Testing the textbook uncertainty estimate for a cubic potential in two dimensions

(a) A particle in two dimensions has H = −∇² + V with V = r³/4 + 9r² − 4r (ħ²/2m = 1). E₀ is its lowest energy with angular momentum ℓ = 2. The kinetic energy here is at least (25/4)⟨1/r⟩². Let C be the minimum over s > 0 of F = 25/(4s²) + V(s). Prove or refute the claim E₀ ≥ C.
(b) As in (a), with V = r³/2 + 9r² − 4r.
(c) As in (a), with V = 4r³ + 9r² − 4r.

Bounds, including those on C, are rounded outwards (lower ones down, upper ones up). Gaps and percentages come from the rounded numbers as printed.

(a) Writing ψ = r²e^(2iθ)f(r) makes f a radial function in 6 dimensions, with ∇²f = f″ + 5f′/r and weight r⁵.

Jensen's inequality would settle it if V were convex in 1/r, but −4r is concave in it. Here F = s³/4 + 9s² − 4s + 25/(4s²), and
  s²(F − 57/5) = s⁵/4 + 9s⁴ − 4s³ − 57s²/5 + 25/4 = s(s − 19/20)²(s²/4 + 379s/40 + 22043/1600) + (49799/8000)(s − 1)² + 10317s/640000 + 201/8000 ≥ 0
while F(1) = 1/4 + 9 − 4 + 25/4 = 23/2 = 11.5. So C is at most that, and at least 57/5 = 11.4.

For real W(r), integrating ‖f′ + Wf‖² by parts gives H = A†A + U, with A = d/dr + W and U = V + div W − W², where div W = W′ + 5W/r (it is enough to treat f that vanish near r = 0). As A†A ≥ 0, E₀ ≥ inf U, and a number lies under U if the difference can be written with no negative term. With W = ar, U = r³/4 + (9 − a²)r² − 4r + 6a, and inf U is largest near a = 2.74. For W = 8r/3,
  div W = 16 and W² = 64r²/9
  U = r³/4 + 17r²/9 − 4r + 16
  U − 169/12 = r³/4 + 17r²/9 − 4r + 23/12 = (r − 1)²(r/4 + 109/96) + (361/288)(r − 15/19)² ≥ 0
so E₀ ≥ 169/12 > 14.0833. That exceeds C, so the claim is true here.

Upper bound. The mean energy of any trial state is at least E₀. The state f = e^(−a²r²/2) has ⟨rⁿ⁺²⟩/⟨rⁿ⟩ = (n + 6)/(2a²) and ⟨r⟩ = 15√π/(16a), and kinetic energy 3a². So ⟨H⟩ = 3a² + 105√π/(128a³) + 27/a² − 15√π/(4a), which has a minimum near a = 1.66, and a = 5/3 gives E₀ ≤ 25/3 + 567√π/3200 + 243/25 − 9√π/4 < 14.3794.

So 14.0833 ≤ E₀ ≤ 14.3794, a gap of 2.0% of the height above the bottom of the well (14.8). Numerically (uncertified) E₀ ≈ 14.37577. On the same scale the lower bound misses it by 2.0%, and the upper by 0.025%. C ≈ 11.45707 lies below the numerical E₀ by 20% of that scale.

(b) Jensen's inequality would settle it if V were convex in 1/r, but −4r is concave in it. Here F = s³/2 + 9s² − 4s + 25/(4s²), and
  s²(F − 58/5) = s⁵/2 + 9s⁴ − 4s³ − 58s²/5 + 25/4 = (s − 19/20)²(s³/2 + 199s²/20 + 11563s/800 + 27529/4000) + 2033s/64000 + 62031/1600000 ≥ 0
while F(1) = 1/2 + 9 − 4 + 25/4 = 47/4 = 11.75. So C is at most that, and at least 58/5 = 11.6.

With W = ar, U = r³/2 + (9 − a²)r² − 4r + 6a, and inf U is largest near a = 2.80. For W = 11r/4,
  div W = 33/2 and W² = 121r²/16
  U = r³/2 + 23r²/16 − 4r + 33/2
  U − 72/5 = r³/2 + 23r²/16 − 4r + 21/10 = (r − 1)²(r/2 + 3/2) + (15/16)(r − 4/5)² ≥ 0
so E₀ ≥ 72/5 = 14.4. That exceeds C, so the claim is true here.

Upper bound. The state f = e^(−a²r²/2) has ⟨rⁿ⁺²⟩/⟨rⁿ⟩ = (n + 6)/(2a²) and ⟨r⟩ = 15√π/(16a), and kinetic energy 3a². So ⟨H⟩ = 3a² + 105√π/(64a³) + 27/a² − 15√π/(4a), which has a minimum near a = 1.68, and a = 27/16 gives E₀ ≤ 2187/256 + 2240√π/6561 + 256/27 − 20√π/9 < 14.691.

So 14.400 ≤ E₀ ≤ 14.691, a gap of 1.9% of the height above the bottom of the well (15.1). Numerically (uncertified) E₀ ≈ 14.6864. On the same scale the lower bound misses it by 1.9%, and the upper by 0.030%. C ≈ 11.6763 lies below the numerical E₀ by 20% of that scale.

(c) Jensen's inequality would settle it if V were convex in 1/r, but −4r is concave in it. Here F = 4s³ + 9s² − 4s + 25/(4s²), and
  s²(F − 113/8) = 4s⁵ + 9s⁴ − 4s³ − 113s²/8 + 25/4 = (s − 5/6)²(4s³ + 47s²/3 + 58s/3 + 43/69) + (32761/4968)(s − 170/181)² ≥ 0
while F(4/5) = 256/125 + 144/25 − 16/5 + 625/64 = 114989/8000 < 14.374. So C is at most that, and at least 113/8 = 14.125.

With W = ar, U = 4r³ + (9 − a²)r² − 4r + 6a, and inf U is largest near a = 3.52. For W = 7r/2,
  div W = 21 and W² = 49r²/4
  U = 4r³ − 13r²/4 − 4r + 21
  U − 141/8 = 4r³ − 13r²/4 − 4r + 27/8 = (r − 1)²(4r + 1/4) + (9/2)(r − 5/6)² ≥ 0
so E₀ ≥ 141/8 = 17.625. That exceeds C, so the claim is true here.

Upper bound. The state f = e^(−a²r²/2) has ⟨rⁿ⁺²⟩/⟨rⁿ⟩ = (n + 6)/(2a²) and ⟨r⟩ = 15√π/(16a), and kinetic energy 3a². So ⟨H⟩ = 3a² + 105√π/(8a³) + 27/a² − 15√π/(4a), which has a minimum near a = 1.90, and a = 19/10 gives E₀ ≤ 1083/100 + 13125√π/6859 + 2700/361 − 75√π/38 < 18.203.

So 17.625 ≤ E₀ ≤ 18.203, a gap of 3.1% of the height above the bottom of the well (18.6). Numerically (uncertified) E₀ ≈ 18.1866. On the same scale the lower bound misses it by 3.0%, and the upper by 0.088%. C ≈ 14.2088 lies below the numerical E₀ by 21% of that scale.